Hydrogen in a spherical cavity with a screening cloud and a Neumann wall: local-energy bounds

In atomic units, H = −½∇² − 1/r + 0.75 − 0.0625r² acts in the 3D continuum region r < 2, with ∂ψ/∂r = 0 at r = 2. The terms after the first two are the potential of a uniform cloud of charge −1 that fills the ball. Bound E, the lowest level with ℓ = 0, from both sides. Levels are counted within that sector.

Bounds are rounded outwards (lower ones down, upper ones up). Gaps come from the printed numbers.

Put r = 2x and write the radial function as f(x). On 0 < x < 1,
  Hf = [−x f″ − 2f′ − (4 − 6x + 2x³)f]/(8x).
The boundary condition is f′(1) = 0. If f > 0 inside, E lies between the extremes of the local energy e = Hf/f (Barta). For e to stay finite, f needs f′(0) = −2f(0) (the cusp).

For f = a₀ + a₁x + a₂x² that means 2a₀ + a₁ = 0 and a₁ + 2a₂ = 0, so f = 1 − 2x + x². It has a multiple zero at an end, and gives no two-sided bound.

Degree 4 allows:
  f = 3 − 6x + 7x² − 4x³ + x⁴,
  f′ = −6 + 14x − 12x² + 4x³,
  f″ = 14 − 24x + 12x²,
  8x·Hf = −16x² + 32x³ − 16x⁴ − 8x⁵ + 8x⁶ − 2x⁷,
  e = (−8x + 16x² − 8x³ − 4x⁴ + 4x⁵ − x⁶)/(12 − 24x + 28x² − 16x³ + 4x⁴).
Expand both polynomials in x^j(1 − x)^(6 − j):
j | numerator | denominator | ratio
0 | 0 | 12 | 0.000
1 | −8 | 48 | −0.167
2 | −24 | 88 | −0.273
3 | −24 | 96 | −0.250
4 | −12 | 64 | −0.188
5 | −4 | 24 | −0.167
6 | −1 | 4 | −0.250
The denominators are positive, so f has no other zero and e is a weighted mean of the ratios. Rows 2 and 0 prove −0.273 ≤ E ≤ 0.000.

Degree 7 does better:
  f = 327 − 654x + 853x² − 701x³ + 432x⁴ − 189x⁵ + 54x⁶ − 8x⁷,
  f′ = −654 + 1706x − 2103x² + 1728x³ − 945x⁴ + 324x⁵ − 56x⁶,
  f″ = 1706 − 4206x + 5184x² − 3780x³ + 1620x⁴ − 336x⁵,
  8x·Hf = −540x + 1076x² − 1372x³ + 1044x⁴ − 626x⁵ + 500x⁶ − 508x⁷ + 330x⁸ − 108x⁹ + 16x¹⁰,
  e = (−270 + 538x − 686x² + 522x³ − 313x⁴ + 250x⁵ − 254x⁶ + 165x⁷ − 54x⁸ + 8x⁹)/(1308 − 2616x + 3412x² − 2804x³ + 1728x⁴ − 756x⁵ + 216x⁶ − 32x⁷).
Expand both polynomials in x^j(1 − x)^(9 − j):
j | numerator | denominator | ratio
0 | −270 | 1308 | −0.20642
1 | −1892 | 9156 | −0.20664
2 | −6102 | 29572 | −0.20634
3 | −11896 | 57704 | −0.20616
4 | −15479 | 74868 | −0.20675
5 | −13855 | 66932 | −0.20700
6 | −8506 | 41188 | −0.20652
7 | −3459 | 16792 | −0.20599
8 | −847 | 4104 | −0.20638
9 | −94 | 456 | −0.20614
Rows 5 and 7, rounded outwards, prove −0.20701 ≤ E ≤ −0.20599. Subdivision sharpens that to −0.20658 ≤ E ≤ −0.20614, with e least near x = 0.54.

The next level in the sector is Δ ≈ 1.88 higher. Polynomials fitted to flatten e about a numerical solution's energy, checked exactly, give:
degree | lower | upper | gap/Δ | seconds
4 | −0.27 | −0.14 | 0.069 | 0.006
6 | −0.2071 | −0.2056 | 8.0e-4 | 0.01
8 | −0.2063883 | −0.2063818 | 3.5e-6 | 0.01
10 | −0.20638514 | −0.20638492 | 1.2e-7 | 0.02

At E ≈ −0.2064 the eigenfunction's series begins 1 − 2x + 2.61x² − 2.14x³ + 1.33x⁴ − 0.591x⁵, and f/327 begins 1 − 2x + 2.61x² − 2.14x³ + 1.32x⁴ − 0.578x⁵. The printed f of degree 7 has ⟨r⟩ ≈ 1.363, against 1.363 for the eigenfunction (both uncertified). Its bounds are 2.3e-4 Δ apart, while its mean energy is only 3.7e-9 Δ above E (from unrounded values).

The sector's lowest level of H + gr² is concave in g, with slope ⟨r²⟩. Local-energy bounds put it above −0.18574 at g = 0.01, above −0.22718 at g = −0.01 and below −0.20638 at g = 0. The two chords give 2.064 ≤ ⟨r²⟩ ≤ 2.080.